Is the CCSD density matrix that of any state? HCPH⁻ with C–P at 2 Å, (10e, 9o)

The model geometry is planar Cs, with these bond lengths in Å: C–P 1.70; C–H1 1.13; P–H2 1.47. Angles: H1–C–P 101°, H2–P–C 102°. Dihedral: H1–C–P–H2 180°. From there C–P is set to 2 Å, the pieces moving rigidly. H is the Coulomb Hamiltonian of 10 electrons in the 9 natural orbitals of a ¹A′ CASSCF/cc-pVDZ solution, with 7 inner orbitals (6 a′, 1 a″) kept full. This finite model is defined by its integrals in double precision, and its lower bounds say nothing about the continuum.

Orbitals (Cs labels; main atomic weights):
1 (a′): σ(C–P, C–H1); C 2s 72%, H1 1s 11%
2 (a′): σ(P–H2); P 3p 39%, H2 1s 38%
3 (a′): σ(C–H1); C 2p 50%, H1 1s 28%
4 (a′): σ(C–P); C 2p 52%, P 3p 46%
5 (a″): π(C–P); P 3p 69%, C 2p 30%
6 (a″): π*(C–P); C 2p 69%, P 3p 31%
7 (a′): σ*(C–P); C 2p 44%, P 3p 40%
8 (a′): σ*(P–H2); P 3p 42%, H2 1s 38%
9 (a′): σ*(C–H1); H1 1s 48%, C 2p 30%

The determinant Φ with occupations |222220000⟩ lies at −379.6224 hartree. E is H's lowest singlet eigenvalue, in millihartree (mEh) from there, and −E will be called the correlation energy. Which positivity conditions do the CCSD moments break, and does that take the CCSD energy below E?

Energy bounds are rounded outwards (lower ones down, upper ones up), and the Hartree–Fock, MP2, CCSD and CCSD(T) energies towards E. The bounds' gaps, and the percentages that follow, come from the printed numbers.

⟨H⟩ is linear in the one- and two-electron density matrices (the moments), so its minimum under conditions that every state obeys is a lower bound, here certified in interval arithmetic. The minimizing moments are called the optimum. With annihilators a, occupations n = a†a and their total N, ⟨B†B⟩ ≥ 0 for any linear combination B of monomials aa (D), a†a† (Q) or a†a (G). For aaa (T1) or a†aa (T2), the three-electron terms cancel in ⟨B†B + BB†⟩ ≥ 0. The moments are spin-invariant, and obey the sum rules ⟨X(N − 10)⟩ = ⟨XS_z⟩ = 0 for X = 1 or a†a.

Full CI (2,744 ¹A′ functions) gives a state Ψ with the leading weights |222220000⟩ 0.892, |222202000⟩ 0.032, |222111100⟩ 0.022, |222020200⟩ 0.0094, |220220002⟩ 0.0049, |202220020⟩ 0.0044. Ψ proves E ≤ −112.488 and is numerically exact, so a lower bound's gap to that is its own slack. MP2, CCSD (iterated from the CISD amplitudes) and CCSD(T) are floating-point values for the same H, on the restricted Hartree–Fock solution that Φ relaxes to. Its HOMO–LUMO gap is 0.41 hartree. In mEh from Φ, it lies at −5.358, MP2 at −84.434, CCSD at −108.271 and CCSD(T) at −111.642.

The CCSD moments are symmetrized matrix elements between its left (Λ) and right states. They obey the sum rules and give its energy, but since the two states differ, squares need not be positive. Like the optima, they are uncertified. In this selection, n with no arrow counts both spins, and S is an orbital's spin.
rounded mean of | Ψ | CCSD | DQG+T1+T2 | DQG
n₁ | 1.982 | 1.983 | 1.982 | 1.969
n₂ | 1.978 | 1.978 | 1.977 | 1.970
n₃ | 1.971 | 1.972 | 1.970 | 1.958
n₄ | 1.945 | 1.950 | 1.942 | 1.931
n₅ | 1.898 | 1.925 | 1.896 | 1.878
n₆ | 0.115 | 0.088 | 0.118 | 0.159
n₇ | 0.056 | 0.051 | 0.059 | 0.067
n₈ | 0.028 | 0.027 | 0.029 | 0.035
n₉ | 0.026 | 0.026 | 0.027 | 0.034
a†₆↑a†₆↓a₅↓a₅↑ | −0.177 | −0.152 | −0.177 | −0.191
a†₇↑a†₇↓a₄↓a₄↑ | −0.101 | −0.102 | −0.105 | −0.111
a†₉↑a†₉↓a₃↓a₃↑ | −0.073 | −0.072 | −0.073 | −0.091
S₄·S₇ | −0.019 | −0.016 | −0.018 | −0.021
S₅·S₆ | −0.017 | −0.016 | −0.018 | −0.015

An eigenvalue is the least value of a condition's mean square over B with coefficients of norm 1. For the CCSD moments:
condition | eigenvalue | its operator B
D | −0.00026 | 0.94 a₇↓a₇↑ − 0.30 a₆↓a₆↑ + …
Q | −0.00041 | 0.96 a†₅↑a†₅↓ − 0.21 a†₄↑a†₄↓ + 0.15 a†₆↑a†₆↓ + …
G | −0.00047 | 0.48 a†₄↑a₇↑ + 0.48 a†₄↓a₇↓ − 0.46 a†₅↑a₆↑ − 0.46 a†₅↓a₆↓ + 0.17 a†₃↑a₈↑ + …
T1 | −0.00017 | 0.76 a₆↓a₆↑a₁↑ − 0.32 a₆↓a₆↑a₄↑ − 0.27 a₇↓a₇↑a₁↑ + 0.25 a₆↓a₆↑a₃↑ − 0.15 a₉↓a₉↑a₁↑ + …
T2 | −0.00097 | 0.45 n₆↑a₅↑ + 0.29 a†₄↑a₇↑a₅↑ − 0.25 n₅↓a₅↑ + 0.25 a†₇↑a₆↑a₄↑ + 0.24 n₆↓a₅↑ + …

CCSD violates D, for example on orbitals 4 [σ(C–P)], 5 [π(C–P)], 6 [π*(C–P)] and 7 [σ*(C–P)]. Take B₁ = a₅↑a₄↑ and B₂ = a₇↑a₆↑.
rounded mean of | Ψ | CCSD
B₁†B₁ = n₄↑n₅↑ | 0.92775 | 0.94038
B₂†B₂ = n₆↑n₇↑ | 0.00644 | 0.00327
B₁†B₂ = a†₄↑a†₅↑a₇↑a₆↑ | 0.05964 | 0.05677
In the last column the cross term's size exceeds the Cauchy–Schwarz limit √(0.94038×0.00327) = 0.05545. For B = B₁ − 15B₂, ⟨B†B⟩ = 0.94038 + 225×0.00327 − 30×0.05677 = −0.02697, against 0.58755 in Ψ.

CCSD violates Q, for example on orbitals 4 [σ(C–P)], 5 [π(C–P)] and 6 [π*(C–P)]. Take B₁ = a†₆↑a†₆↓, B₂ = a†₅↑a†₅↓ and B₃ = a†₄↑a†₄↓.
rounded mean of | Ψ | CCSD
B₁†B₁ = (1−n₆↑)(1−n₆↓) = 1 − n₆↑ − n₆↓ + n₆↑n₆↓ | 0.92833 | 0.94271
B₂†B₂ = (1−n₅↑)(1−n₅↓) = 1 − n₅↑ − n₅↓ + n₅↑n₅↓ | 0.03689 | 0.02462
B₃†B₃ = (1−n₄↑)(1−n₄↓) = 1 − n₄↑ − n₄↓ + n₄↑n₄↓ | 0.01192 | 0.01148
B₁†B₂ = a₆↓a₆↑a†₅↑a†₅↓ = a†₅↑a†₅↓a₆↓a₆↑ | −0.17690 | −0.15219
B₁†B₃ = a₆↓a₆↑a†₄↑a†₄↓ = a†₄↑a†₄↓a₆↓a₆↑ | −0.02450 | −0.02704
B₂†B₃ = a₅↓a₅↑a†₄↑a†₄↓ = a†₄↑a†₄↓a₅↓a₅↑ | 0.00635 | 0.00641
For B = B₁ + 6B₂ − B₃, the last column gives ⟨B†B⟩ = 0.94271 + 36×0.02462 + 0.01148 − 12×0.15219 + 2×0.02704 − 12×0.00641 = −0.00861, against 0.11829 in Ψ.

CCSD violates G, for example on orbitals 4 [σ(C–P)], 5 [π(C–P)], 6 [π*(C–P)] and 7 [σ*(C–P)]. Take B₁ = a†₇↑a₅↓, B₂ = a†₆↑a₄↓ and B₃ = a†₅↑a₇↓.
rounded mean of | Ψ | CCSD
B₁†B₁ = n₅↓(1−n₇↑) = n₅↓ − n₅↓n₇↑ | 0.93113 | 0.94395
B₂†B₂ = n₄↓(1−n₆↑) = n₄↓ − n₄↓n₆↑ | 0.92587 | 0.93871
B₃†B₃ = (1−n₅↑)n₇↓ = n₇↓ − n₅↑n₇↓ | 0.01022 | 0.00732
B₁†B₂ = a†₅↓a₇↑a†₆↑a₄↓ = −a†₅↓a†₆↑a₇↑a₄↓ | 0.00332 | 0.00375
B₁†B₃ = a†₅↓a₇↑a†₅↑a₇↓ = −a†₅↑a†₅↓a₇↓a₇↑ | 0.01831 | 0.01967
B₂†B₃ = a†₄↓a₆↑a†₅↑a₇↓ = a†₄↓a†₅↑a₇↓a₆↑ | 0.08429 | 0.08156
For B = B₁ + 3B₂ − 35B₃, the last column gives ⟨B†B⟩ = 0.94395 + 9×0.93871 + 1225×0.00732 + 6×0.00375 − 70×0.01967 − 210×0.08156 = −0.12266, against 2.82078 in Ψ.

The lower bounds L are:
conditions | L | gap over −E | seconds
DQ | −1251.580 | 1013% | 0.7
DQG | −132.504 | 18% | 1
DQG+T1 | −121.229 | 7.8% | 2.1
DQG+T1+T2 | −113.452 | 0.86% | 18
Each comes with an identity ⟨H⟩ − L = a sum of squares, which holds for any moments that obey the sum rules. Split by condition, the certificates found give, in mEh:
certificate | moments | D | Q | G | T1 | T2 | rounding | ⟨H⟩ − L
DQ | Ψ | 69.936 | 1069.155 | – | – | – | 0.001 | 1139.092
DQ | CCSD | 70.248 | 1073.061 | – | – | – | 0.000 | 1143.309
DQG | Ψ | 0.882 | 3.885 | 15.247 | – | – | 0.002 | 20.016
DQG | CCSD | 0.916 | 4.375 | 18.942 | – | – | 0.000 | 24.233
DQG+T1 | Ψ | 0.086 | 0.665 | 3.399 | 4.590 | – | 0.001 | 8.741
DQG+T1 | CCSD | 0.106 | 1.046 | 7.481 | 4.325 | – | 0.000 | 12.958
DQG+T1+T2 | Ψ | 0.008 | 0.020 | 0.329 | 0.006 | 0.601 | 0.000 | 0.964
DQG+T1+T2 | CCSD | 0.016 | 0.054 | 1.531 | 0.013 | 3.568 | −0.001 | 5.181

CCSD is at least 4.217 mEh above E (about 3.7% of −E), although no state has its moments. CCSD(T) is at least 0.846 mEh above E (about 0.75% of −E). MP2 is at least 28.054 mEh above E (about 25% of −E).